Bound states of a network with seven attractive vertices and two leads

The wires are AC, KL of length 1; BD, BI, DE, DF, GI, JK of length 2; AB, DG, EH, IJ of length 3. Half-infinite leads start at K and L. A continuous ψ has the energy ∫ψ′² + Σαψ(vertex)², with α = −3 at C, E and G; α = −2 at A, B, I and L; α = 0 at H and K; α = 2 at D, F and J. Count the levels λ = −κ² below the continuum, and bound them.

Bounds on λ and κ are rounded outwards (lower ones down, upper ones up), and for the supersolution κ coth κℓ is rounded down and κ/sinh κℓ up. Percentages and factors come from the printed bounds, and are rounded up.

For given vertex values, named after the vertices, the least energy is approached with ψ linear on the wires and nearly constant on the leads:

−2A²/3 − 2B²/3 − 2C² + 23D²/6 − 13E²/6 + 5F²/2 − 13G²/6 + H²/3 − 2I²/3 + 17J²/6 + 3K²/2 − L² − 2AB/3 − 2AC − BD − BI − DE − DF − 2DG/3 − 2EH/3 − GI − 2IJ/3 − JK − 2KL
= −2(C + A/2)² − (1/6)(A + 2B)² + (5/2)(F − D/5)² + (1/3)(H − E)² − (5/2)(E + D/5)² − (L + K)² + (5/2)(K − J/5)² + (41/15)(J − 5I/41)² + (23/6)(D − 3B/23 − 2G/23)² − (3/46)(B + 2G/3 + 23I/3)² − (13/6)(G + I/13)² + (1673/533)I².

With six negative squares, there are exactly six negative levels.

Cutting every wire at its midpoint lowers all levels, and forcing ψ = 0 at a vertex's neighbours raises the lowest. Either way, each attractive vertex is left at the centre of a star, whose κ solves one equation.

vertex | cut star | pinned star
A | κ[tanh(κ/2) + tanh(3κ/2)] = 2, κ ≤ 1.304 | κ[coth(κ) + coth(3κ)] = 2, κ ≥ 0.787
B, I | κ[2 tanh(κ) + tanh(3κ/2)] = 2, κ ≤ 0.879 | κ[2 coth(2κ) + coth(3κ)] = 2, κ ≥ 0.566
C | κ[tanh(κ/2)] = 3, κ ≤ 3.244 | κ[coth(κ)] = 3, κ ≥ 2.98
E, G | κ[tanh(κ) + tanh(3κ/2)] = 3, κ ≤ 1.579 | κ[coth(2κ) + coth(3κ)] = 3, κ ≥ 1.49
L | κ[1 + tanh(κ/2)] = 2, κ ≤ 1.279 | κ[1 + coth(κ)] = 2, κ ≥ 0.796

So −10.6 ≤ λ₁ ≤ −8.88.

For given vertex values, the least energy plus κ²∫ψ² is a quadratic form. Its matrix Q has the diagonal α + κ×(leads) + Σκ coth κℓ and the off-diagonals −κ/sinh κℓ. At κ = 3.01, (κ coth κℓ, κ/sinh κℓ) is (3.024, 0.298) for ℓ = 1; (3.010, 0.015) for ℓ = 2; (3.010, 0.001) for ℓ = 3. Rounded down and applied to (4, 1, 50, 1, 1, 1, 1, 1, 1, 1, 1, 1), Q gives

A: 4.034×4 − 0.001×1 − 0.298×50 = 1.235
B: 7.030×1 − 0.001×4 − 0.015×(1 + 1) = 6.996
C: 0.024×50 − 0.298×4 = 0.008
D: 14.040×1 − 0.015×(1 + 1 + 1) − 0.001×1 = 13.994
E: 3.020×1 − 0.015×1 − 0.001×1 = 3.004
F: 5.010×1 − 0.015×1 = 4.995
G: 3.020×1 − 0.001×1 − 0.015×1 = 3.004
H: 3.010×1 − 0.001×1 = 3.009
I: 7.030×1 − 0.015×(1 + 1) − 0.001×1 = 6.999
J: 8.020×1 − 0.001×1 − 0.015×1 = 8.004
K: 9.044×1 − 0.015×1 − 0.298×1 = 8.731
L: 4.034×1 − 0.298×1 = 3.736

Such a positive vector with no negative row (a supersolution) makes Q positive semidefinite, so λ₁ ≥ −9.0601. In general Q has one negative pivot for each level below −κ². Take the pivots from A to L.

At κ = 3.008 they are 4.03, 7.02, 0.00070, 14.0, 3.02, 5.01, 3.02, 3.01, 7.02, 8.02, 9.04, 4.02, and at 3.007 the negative one is C's −0.00032, so −9.0481 ≤ λ₁ ≤ −9.0420.
At κ = 1.501 they are 1.16, 2.52, −1.77, 8.02, 0.0070, 3.50, 0.0096, 1.34, 0.178, 5.00, 4.66, 1.05, and at 1.5 the negative ones are C's −1.8 and I's −0.45, so −2.2531 ≤ λ₂ ≤ −2.2500.
At κ = 1.498 they are 1.15, 2.51, −1.78, 8.01, 0.0011, 3.50, 0.0034, 0.325, −6.65, 5.00, 4.65, 1.05, and at 1.497 the negative ones are C's −1.8, E's −0.00092 and I's −8.8, so −2.2441 ≤ λ₃ ≤ −2.2410.
At κ = 0.95 they are 0.241, 0.893, −5.00, 5.85, −1.06, 2.98, −1.05, 0.968, 0.932, 3.94, 3.21, 0.0013, and at 0.949 the negative ones are C's −5.0, E's −1.1, G's −1.1 and L's −0.00058, so −0.9025 ≤ λ₄ ≤ −0.9006.
At κ = 0.73 they are −0.080, 0.718, 3.67, 4.76, −1.47, 2.79, −1.44, 0.767, 0.0097, 0.751, 2.54, −0.429, and at 0.729 the negative ones are A's −0.081, E's −1.5, G's −1.4, J's −13 and L's −0.41, so −0.5329 ≤ λ₅ ≤ −0.5314.
At κ = 0.449 they are −0.420, −0.081, 4.41, 4.56, −1.90, 2.59, −1.87, 0.547, 0.022, 0.292, 1.48, −1.12, and at 0.448 the negative ones are A's −0.42, B's −0.083, E's −1.9, G's −1.9, J's −0.32 and L's −0.83, so −0.20161 ≤ λ₆ ≤ −0.20070.

Against those upper bounds, κ² of the deepest cut stars overstates the binding energies by at most 17%, 11%, 12%, 89%, a factor of 3.1 and a factor of 3.9, and the supersolution, with κ set just above the numerical ground state's, overstates the first by at most 0.21%.